Bound states of a waveguide link with two leads

· · · A · · · · · ·
← B · C · D · E · ·
· F G H I J K L M N
· O P · Q · R · · ·
← S · · T · U · · ·

A to U are unit squares. Each arrow continues its row or column to infinity. With hard walls, bound the eigenvalues λₙ of −∇² below the continuum.

Bounds are rounded outwards (lower ones down, upper ones up). Gaps and binding energies come from the printed numbers.

The leads are 1 wide, so the continuum's edge is π² = 9.869604. Hersch's method gives each shared border its own number p, and adds p∫ψ² over that border to the energy on one side and −p∫ψ² on the other, which changes nothing in total. Each piece then separates into intervals with these Robin coefficients at their ends (∞ at walls), and λ₁ is at least the lowest piece's level. The table gives each interval's two coefficients and its ground state, with rounded constants and coordinates measured within the piece, and adds up the exact levels, each rounded down.

piece | x ends: ground state | y ends: ground state | level ≥
A | (∞, ∞): sin(πx) | (−2.5, ∞): sinh(2.46(1−y)) | 9.86 − 6.08 = 3.78
B | (2.46, ∞): sin(2.37(1−x)) | (−1.5, ∞): sinh(1.29(1−y)) | 5.63 − 1.66 = 3.97
C | (∞, ∞): sin(πx) | (−2.4, 2.5): sinh(2.40(1−y) + 1.9) | 9.86 − 5.76 = 4.10
D | (∞, ∞): sin(πx) | (−2.5, ∞): sinh(2.46(1−y)) | 9.86 − 6.08 = 3.78
E | (∞, ∞): sin(πx) | (−2.5, ∞): sinh(2.46(1−y)) | 9.86 − 6.08 = 3.78
F | (∞, 0.2): sin(1.69x) | (−0.1, 1.5): sin(0.914(1−y) + 0.55) | 2.85 + 0.83 = 3.68
G | (−0.2, 1.3): sin(0.780(1−x) + 0.54) | (0.4, ∞): sin(1.79(1−y)) | 0.60 + 3.20 = 3.80
H | (−1.3, 1.3): exp(−1.3x) | (∞, 2.4): sin(2.36y) | −1.69 + 5.58 = 3.89
I | (−1.3, 1.4): sinh(1.29(1−x) + 1.6) | (2.4, ∞): sin(2.36(1−y)) | −1.67 + 5.58 = 3.91
J | (−1.4, 1.3): cosh(1.41(1−x) + 1.6) | (∞, 2.5): sin(2.38y) | −1.98 + 5.66 = 3.68
K | (−1.3, 1.4): sinh(1.29(1−x) + 1.6) | (2.4, ∞): sin(2.36(1−y)) | −1.67 + 5.58 = 3.91
L | (−1.4, 2.4): sinh(1.35(1−x) + 0.64) | (∞, 2.5): sin(2.38y) | −1.82 + 5.66 = 3.84
M | (−2.4, 2.5): sinh(2.40(1−x) + 1.9) | (∞, ∞): sin(πy) | −5.76 + 9.86 = 4.10
N | (−2.5, ∞): sinh(2.46(1−x)) | (∞, ∞): sin(πy) | −6.08 + 9.86 = 3.78
O | (∞, 0.1): sin(1.63x) | (1.5, 0.1): cos(1.05y − 0.96) | 2.66 + 1.10 = 3.76
P | (−0.1, ∞): sin(1.50(1−x)) | (∞, −0.4): sin(1.26y) | 2.26 + 1.59 = 3.85
Q | (∞, ∞): sin(πx) | (2.5, −2.4): sinh(2.40y + 1.9) | 9.86 − 5.76 = 4.10
R | (∞, ∞): sin(πx) | (2.5, −2.4): sinh(2.40y + 1.9) | 9.86 − 5.76 = 4.10
S | (2.46, ∞): sin(2.37(1−x)) | (∞, −1.5): sinh(1.29y) | 5.63 − 1.66 = 3.97
T | (∞, ∞): sin(πx) | (∞, −2.5): sinh(2.46y) | 9.86 − 6.08 = 3.78
U | (∞, ∞): sin(πx) | (∞, −2.5): sinh(2.46y) | 9.86 − 6.08 = 3.78

The leads at B and S, with p = −2.46, have π² − 2.46² ≥ 3.81. So λ₁ ≥ 3.68.

Cutting off a lead 1.5 widths down with a Robin wall of coefficient κ leaves a tail that costs at least its threshold minus κ². So λₙ is at least the smaller of that and the cut region's n-th level, which finite elements bound by Lehmann–Goerisch. The same functions, with tails that decay at the rate κ, give upper bounds. Binding is the edge minus the upper bound.

n | κ | lower | upper | binding/edge | gap/binding
1 | 2.366 | 4.26900 | 4.26904 | 56.7% | 0.00071%
2 | 1.771 | 6.73213 | 6.73238 | 31.8% | 0.0080%
3 | 1.6 | 7.30716 | 7.30763 | 26.0% | 0.018%
4 | 1.29 | 8.20445 | 8.20463 | 16.9% | 0.011%
5 | 1.126 | 8.59920 | 8.59942 | 12.9% | 0.017%
6 | 0.8512 | 9.14455 | 9.14485 | 7.34% | 0.041%
7 | 0.5338 | 9.58397 | 9.58444 | 2.89% | 0.16%

Neumann cuts at the arrows' tails leave level 8 at or above 10.50, so exactly seven levels lie below the edge. The maps give the trial probabilities in percent (uncertified), with the sign of ψ, or ± where both signs matter.

n = 1, with under 1% in the leads:
 ·  · <1  ·  ·  ·  ·  ·  ·
 1  · <1  · <1  · <1  ·  ·
25 26  2 <1 <1 <1 <1 <1 <1
24 21  · <1  · <1  ·  ·  ·
 1  ·  · <1  · <1  ·  ·  ·

n = 2, with under 1% in the leads:
  ·   ·  <1   ·   ·   ·   ·   ·   ·
 <1   ·  +2   ·  +4   ·  +1   ·   ·
 <1  +1  +9 +21 +26 +20  +8  +1  <1
 <1  <1   ·  +4   ·  +3   ·   ·   ·
 <1   ·   ·  <1   ·  <1   ·   ·   ·

n = 3, with under 1% in the leads:
  ·   ·  <1   ·   ·   ·   ·   ·   ·
 <1   ·  +5   ·  <1   ·  −3   ·   ·
 −1  +3 +22 +15  ±2 −19 −19  −2  <1
 −2  <1   ·  +3   ·  −4   ·   ·   ·
 <1   ·   ·  <1   ·  <1   ·   ·   ·

n = 4, with 1% in the leads:
  ·   ·  <1   ·   ·   ·   ·   ·   ·
 <1   ·  +5   ·  −4   ·  +4   ·   ·
 <1  +8 +16  −5 −18  ±2 +19  +4  <1
 −7  ±1   ·  −1   ·  <1   ·   ·   ·
 −5   ·   ·  <1   ·  <1   ·   ·   ·

n = 5, with 13% in the leads:
  ·   ·  <1   ·   ·   ·   ·   ·   ·
+19   ·  −1   ·  <1   ·  −1   ·   ·
+18  +3  −2  ±1  +2  ±1  −3  −1  <1
−15  −3   ·  <1   ·  <1   ·   ·   ·
−17   ·   ·  <1   ·  <1   ·   ·   ·

n = 6, with 12% in the leads (rounding makes the sum 99%):
  ·   ·  <1   ·   ·   ·   ·   ·   ·
+15   ·  <1   ·  −1   ·  +3   ·   ·
 +6  −8  ±2  +9  −3  −7  +9  +4  <1
 +3  −4   ·  +5   ·  −3   ·   ·   ·
 +5   ·   ·  <1   ·  <1   ·   ·   ·

n = 7, with 23% in the leads:
  ·   ·  +1   ·   ·   ·   ·   ·   ·
 +7   ·  +6   ·  <1   ·  −2   ·   ·
 ±1  ±1  +8  −6  ±2  +7  −6  −4  <1
 ±2  −2   ·  −4   ·  +5   ·   ·   ·
+12   ·   ·  <1   ·  +1   ·   ·   ·